The 5fπ level of Li²⁺ beside an antiproton at R = 15 bohr

An electron in ℝ³ has H = −½Δ − 3/r_A + 1/r_B in atomic units, with A and B fixed 15 apart. In ξ = (r_A+r_B)/15 and η = (r_B−r_A)/15, 5fπ has axial angular momentum m = 1, one node in ξ and 2 nodes in η. We enclose the 5fπ eigenvalue E.

Bounds are rounded outwards (lower ones down, upper ones up). Gaps and percentages come from the printed numbers, unless stated otherwise.

At R = 0 the level is the 5f state of charge 2, at −2/25. At large R, 5fπ becomes A's n = 5 parabolic state with n₁ = 1, n₂ = 2, at −9/50.

With E = −(2/225)p², 2r_Ar_B(H−E) splits into
X = −∂(ξ²−1)∂ + 1/(ξ²−1) + p²(ξ²−1) − 30ξ on ξ > 1 and Y = −∂(1−η²)∂ + 1/(1−η²) + p²(1−η²) − 60η on |η| < 1.
Let α be X's second eigenvalue, and β Y's third. Both grow with p, and they cancel at the p of 5fπ. So any p and λ with α ≥ λ ≥ −β prove E ≥ −(2/225)p², and the reverse inequalities prove the reverse.

For a lower bound take p = 3.63 and λ = −9.5, and put ν = 30/2p = 500/121 and x = 7.26(ξ−1). Expand in Laguerre functions, f = √x e^(−x/2) Σ cₖLₖ⁽¹⁾(x), whose squared norms go as the binomials C(k+1,1). X is the diagonal 14.52(k+1) − ν(ν−1) − 30, plus D†D with D = x d/dx + x/2 − 379/121, minus 3.63/(x+14.52). D†D is a sum of squares that link neighbouring k. The last term is −1/4 plus more squares, since f²x/(x+14.52) is the minimum of (f−d)² + xd²/14.52 over a second series d with coefficients dₖ. Dropping the squares that reach k ≥ 3 can only lower X + 9.5. It leaves a diagonal tail ≥ 24.3 and this form, exact in the proof and rounded here:
−19.17c₀² − 9.306c₁² + 29.60c₂² + (2.632c₀ + 2c₁)² + 2(1.632c₁ + 3c₂)² + 0.25(c₀ − d₀)² + 0.5(c₁ − d₁)² + 0.75(c₂ − d₂)² + 0.03444(d₀ − d₁)² + 0.1033(d₁ − d₂)².
Gaussian elimination, here and below on the exact form, gives the pivots 0.284 (d₀), −12.2 (c₀), 0.634 (d₁), 2.38 (c₁), 0.834 (d₂), 7.78 (c₂). Each negative one counts an eigenvalue under λ, and with one negative pivot, α ≥ −9.5.

On series Σ (2l+1)uₗPₗ⁽¹⁾(η) of associated Legendre functions, Y − 9.5 has the form Σ C(l+1,2)[(2l+1)(l²+l−69.5)uₗ² + 60(l+2)(uₗ−uₗ₊₁)² + 13.1769(l+2)(l+3)(uₗ−uₗ₊₂)²/(2l+3)]. Dropping the squares that reach l ≥ 11 leaves a tail ≥ 62.5 and this symmetric 10×10 band matrix:
l | diagonal | to l+1 | to l+2 | pivot
1 | 9.125 | −180 | −31.62 | 9.12
2 | 60.44 | −720 | −112.9 | −3490
3 | 400.2 | −1800 | −263.5 | 808
4 | 1561 | −3600 | −503.1 | −2254
5 | 4497 | −6300 | −851.4 | 12137
6 | 10704 | −10080 | −1328 | 8442
7 | 22335 | −15120 | −1953 | 9322
8 | 42325 | −21600 | −2746 | 11965
9 | 70781 | −29700 | – | 17662
10 | 79224 | – | – | 7383
With 2 negative pivots, β ≥ 9.5 and E ≥ −(2/225)(3.63)² ≥ −0.1172.

For an upper bound keep every square, but set the coefficients with k ≥ 3 or l ≥ 11 to zero, which can only raise α and β. At p = 3.6, λ = −9.6 and ν = 25/6, X + 9.6 gives
−19.44c₀² − 10.09c₁² + 28.07c₂² + (2.667c₀ + 2c₁)² + 2(1.667c₁ + 3c₂)² + 3(0.6667c₂)² + 0.25(c₀ − d₀)² + 0.5(c₁ − d₁)² + 0.75(c₂ − d₂)² + 0.03472(d₀ − d₁)² + 0.1042(d₁ − d₂)² + 0.2083d₂²,
with pivots 0.285 (d₀), −12.3 (c₀), 0.635 (d₁), 1.86 (c₁), 1.04 (d₂), −5.59 (c₂), so α < −9.6. Y − 9.6 gives Σ C(l+1,2)[(2l+1)(l²+l−69.6)uₗ² + 60(l+2)(uₗ−uₗ₊₁)² + 12.96(l+2)(l+3)(uₗ−uₗ₊₂)²/(2l+3)]:
l | diagonal | to l+1 | to l+2 | pivot
1 | 8.304 | −180 | −31.10 | 8.30
2 | 57.09 | −720 | −111.1 | −3845
3 | 391.1 | −1800 | −259.2 | 780
4 | 1542 | −3600 | −494.8 | −2424
5 | 4463 | −6300 | −837.4 | 11601
6 | 10646 | −10080 | −1306 | 8191
7 | 22247 | −15120 | −1921 | 8795
8 | 42196 | −21600 | −2701 | 9935
9 | 74329 | −29700 | – | 9647
10 | 123498 | – | – | −15870
With 3 negative pivots, β < 9.6 and E < −0.1152.

Keeping N Laguerre and L Legendre terms, and tuning p, gives these bounds on E. The spreads are the distances between the two bounds on α, and on β, at the true p.
N | L | α spread | β spread | lower | upper | gap/(−E) | time
0 | 0 | – | – | −0.868 | none | – | 6 ms
3 | 4 | 0.02 | 56 | −0.342 | −0.042 | 259% | 8 ms
3 | 6 | 0.02 | 21 | −0.204 | −0.091 | 98% | 9 ms
3 | 8 | 0.02 | 5 | −0.132 | −0.112 | 17% | 9 ms
3 | 10 | 0.02 | 0.2 | −0.11637 | −0.11561 | 0.66% | 8 ms
4 | 12 | 3×10⁻⁵ | 0.002 | −0.1157322 | −0.1157261 | 0.0053% | 8 ms
4 | 14 | 3×10⁻⁵ | 6×10⁻⁶ | −0.11572680 | −0.11572667 | 0.00011% | 10 ms
5 | 16 | 3×10⁻⁷ | 8×10⁻⁹ | −0.1157267075 | −0.1157267064 | 9.5×10⁻⁷% | 10 ms
The first row, with no squares, solves 8p + 15/p − 225/p² = 78.25. With long cuts but one whole group of squares omitted, the bound is −0.369 without 60(1−η) (219% too low), −0.167 without p²(1−η²) (44% too low), −0.132 without D†D (14% too low) and −0.11592 without the differences of the dₖ (0.17% too low).

Uncertified, the eigenfunctions of X and Y for 5fπ have ⟨ξ⟩ = 1.597, ⟨ξ²⟩ = 2.781, ⟨η⟩ = 0.482 and ⟨η²⟩ = 0.342. So ⟨1/r_A⟩ = (2/15)(1.597 + 0.482)/(2.781 − 0.342) = 0.114, ⟨1/r_B⟩ = (2/15)(1.597 − 0.482)/(2.781 − 0.342) = 0.0610. Their unrounded values give ⟨−½Δ⟩ = 0.164 and, by the virial theorem, dE/dR = −0.0032.

Stretching the pair in 5fπ, cuts that reach a gap of 0.01% before rounding give:
R | p | N | L | E
8 | 1.7 | 4 | 10 | [−0.087922, −0.087914]
15 | 3.6 | 4 | 12 | [−0.11574, −0.11572]
25 | 6.6 | 3 | 15 | [−0.13869, −0.13867]
40 | 11 | 3 | 18 | [−0.15402, −0.15400]
60 | 17 | 3 | 22 | [−0.16280, −0.16278]
120 | 35 | 3 | 30 | [−0.17153, −0.17150]